TE gap above band 1 of a centred rectangular photonic crystal of round holes, with plane group cm

Light in the plane of an infinite crystal obeys −∇·(∇H/ε) = (2πν)² H, for the field perpendicular to the plane, where ν is 1 over the vacuum wavelength. The cell is spanned by perpendicular vectors of lengths 1 and 1.5, with the extra translation (1/2, 1/2). With centres in fractional coordinates, ε = 1 in a disc of radius 0.15 centred at (0, 0.8); ε = 1 in a disc of radius 0.3 centred at (0, 0.4); and ε = 9 elsewhere. Bound max ν₁(k) and min ν₂(k) over the Brillouin zone.

Bounds, including that on |k|, are rounded outwards (lower ones down, upper ones up). So are the percentages that bound gap/midgap, which come from the printed bounds on ν.

Wave vectors are listed in the reciprocal basis, so exp(2πi G·r) is periodic for integers G = (h, j) with h + j even, and |G|² = h² + (4/9)j². The discs fill f = 2×π×0.15²/1.5 ≈ 0.09425 and 2×π×0.3²/1.5 ≈ 0.37699 of the cell. So 1/ε has mean 0.5300 and Fourier coefficients (8/9) × Σ f F S, where F = 2J₁(x)/x at x = 2π|G| × radius, and S is the mean of exp(−2πi G·r) over the centres. These are the first few, with each entry calculated from unrounded values:

G | G² | x | F | S | coefficient
(1, 1) | 13/9 | 1.13, 2.27 | 0.848, 0.482 | 0.309 + 0.951i, −0.809 − 0.588i | −0.1087 − 0.0274i
(0, 2) | 16/9 | 1.26, 2.51 | 0.815, 0.393 | −0.809 + 0.588i, 0.309 + 0.951i | −0.0146 + 0.1654i
(2, 0) | 4 | 1.88, 3.77 | 0.617, 0.013 | 1, 1 | 0.0561
(1, 3) | 5 | 2.11, 4.21 | 0.539, −0.068 | −0.809 − 0.588i, 0.309 − 0.951i | −0.0436 − 0.0048i
(2, 2) | 52/9 | 2.27, 4.53 | 0.482, −0.106 | −0.809 + 0.588i, 0.309 + 0.951i | −0.0436 − 0.0099i
(0, 4) | 64/9 | 2.51, 5.03 | 0.393, −0.131 | 0.309 − 0.951i, −0.809 + 0.588i | 0.0458 − 0.0572i
(3, 1) | 85/9 | 2.90, 5.79 | 0.260, −0.108 | 0.309 + 0.951i, −0.809 − 0.588i | 0.0359 + 0.0419i

Write [g] for a function's matrix in the kept plane waves. Ritz's method, with [1/ε], gives upper bounds. By Cauchy–Schwarz, multiplication by a positive g is at least the operator that is [1/g]⁻¹ on those waves and 0 on the rest. Apply that to g = 1/ε − 1/c, with a constant c > 9. The omitted waves then decouple and see ε = c. So replacing [1/ε] by 1/c + [1/g]⁻¹ gives lower bounds, so long as each omitted wave has |k + G|² ≥ cν².

For example, at k = (1/2, 1/2) keep the two waves with |k + G|² = 13/36, the next having 1.25. The better standing wave puts 0.4712 − 0.1261 of its squared gradient in the discs, so its Ritz value is ν² ≈ (13/36)×(0.3451/1 + 0.6549/9), and ν₁ ≤ 0.389. For ν = 0.227, c ≈ 24.26, and the replacement's smaller eigenvalue is 1/c + 1/(0.3451×1.0430 + 0.6549×14.308) ≈ 0.1440, at least ν²/|k|² ≈ 0.1427. So ν₁ ≥ 0.227 there.

Symmetry and time reversal leave 1/4 of the zone, a quadrilateral with corners Γ = (0, 0), (0, 1), (13/18, 0) and (5/18, 1). There |k| ≤ 0.7223, so c = (least omitted |G| − 0.7223)²/0.54², rounded down, serves up to ν = 0.54. The usual inverse rule, [ε]⁻¹, is the limit c → ∞, which has no such guarantee. Where a coarse search puts the edges:

waves | next G² | c | ν₁ at (13/18, 0) | ν₂ at (1/2, 1/2) | ν₂ by the inverse rule | time
19 | 85/9 | 18.9 | [0.281, 0.366] | [0.326, 0.429] | 0.343 | 10 ms
63 | 256/9 | 72.9 | [0.294, 0.330] | [0.345, 0.392] | 0.347 | 18 ms
201 | 85 | 247 | [0.296, 0.312] | [0.349, 0.372] | 0.349 | 0.2 s
597 | 256 | 800 | [0.2969, 0.3044] | [0.350, 0.362] | 0.350 | 2.4 s

With 597 waves, the symmetry points and corners have:

k | vacuum ν² | ν₁ | ν₂
Γ | 0, 13/9 (×4) | [0.000, 0.001] | [0.502, 0.515]
(1/2, 1/2) | 13/36 (×2) | [0.263, 0.272] | [0.350, 0.362]
(0, 1) | 4/9 (×2) | [0.268, 0.275] | [0.402, 0.415]
(13/18, 0) | 0.52 (×3) | [0.296, 0.305] | [0.378, 0.392]

The quadratic form is convex in k. So on a triangle, the top Ritz value in the centre's lowest state is greatest at a corner, and bounds ν₁ from above. Five triangles give ν₁ ≤ 0.383:

corners | its ν there
Γ, (0, 1), (5/18, 1) | 0.287, 0.343, 0.383
Γ, (13/36, 0), (1/2, 1/2) | 0.163, 0.204, 0.349
Γ, (1/2, 1/2), (5/36, 1/2) | 0.167, 0.348, 0.194
(5/36, 1/2), (1/2, 1/2), (5/18, 1) | 0.232, 0.323, 0.364
(13/36, 0), (13/18, 0), (1/2, 1/2) | 0.247, 0.374, 0.318

For ν₂, take the lower-bound form, replace it by its tangent in k at the centre, and add a large penalty, of rank one, on its own lowest state there. The least eigenvalue is then at most ν₂², and concave in k, so it's least at a corner. Five triangles give ν₂ ≥ 0.282:

corners | its ν there
Γ, (0, 1), (5/18, 1) | 0.386, 0.347, 0.306
Γ, (13/36, 0), (1/4, 1/4) | 0.488, 0.429, 0.438
Γ, (1/2, 1/2), (5/18, 1) | 0.410, 0.284, 0.282
(1/4, 1/4), (13/36, 0), (1/2, 1/2) | 0.438, 0.431, 0.296
(13/36, 0), (13/18, 0), (1/2, 1/2) | 0.416, 0.305, 0.308

Now bisect the worst cell repeatedly, each half keeping its parent's bound if that is better.

triangles | max ν₁ ≤ | min ν₂ ≥ | gap/midgap ≥ | time
2 + 2 | 0.443 | no bound | not proved | 2.8 s
5 + 5 | 0.383 | 0.282 | not proved | 8.4 s
20 + 20 | 0.326 | 0.329 | 0.9% | 42 s
80 + 80 | 0.308 | 0.349 | 12.4% | 160 s
80 + 240 | 0.308 | 0.350 | 12.7% | 470 s

So 0.308 < ν < 0.350 has no TE mode. Conversely ν₁ ≥ 0.297 at (17/24, 1/32) and ν₂ ≤ 0.362 at (1/2, 1/2), which encloses both edges and limits the ratio to 19.8%. Before rounding, the cutoff's uncertainty in those two levels makes up 91% of the enclosures' combined width. Those two Ritz states hold 87% and 64% of their electric energy where ε = 9.

TM modes fill this gap: band 2 runs from below 0.275 at (1/2, 1/2) to above 0.435 at Γ.

With 299 waves and other sizes:

radius | max ν₁ | min ν₂
0.12, 0.27 | [0.273, 0.282] | [0.309, 0.324]
0.14, 0.29 | [0.287, 0.300] | [0.333, 0.350]
0.16, 0.31 | [0.308, 0.331] | [0.363, 0.388]
0.18, 0.33 | [0.341, 0.382] | [0.405, 0.433]

Raising ε anywhere lowers every frequency, so 0.331 < ν < 0.333 stays free of TE modes even if each radius errs independently by up to 0.01.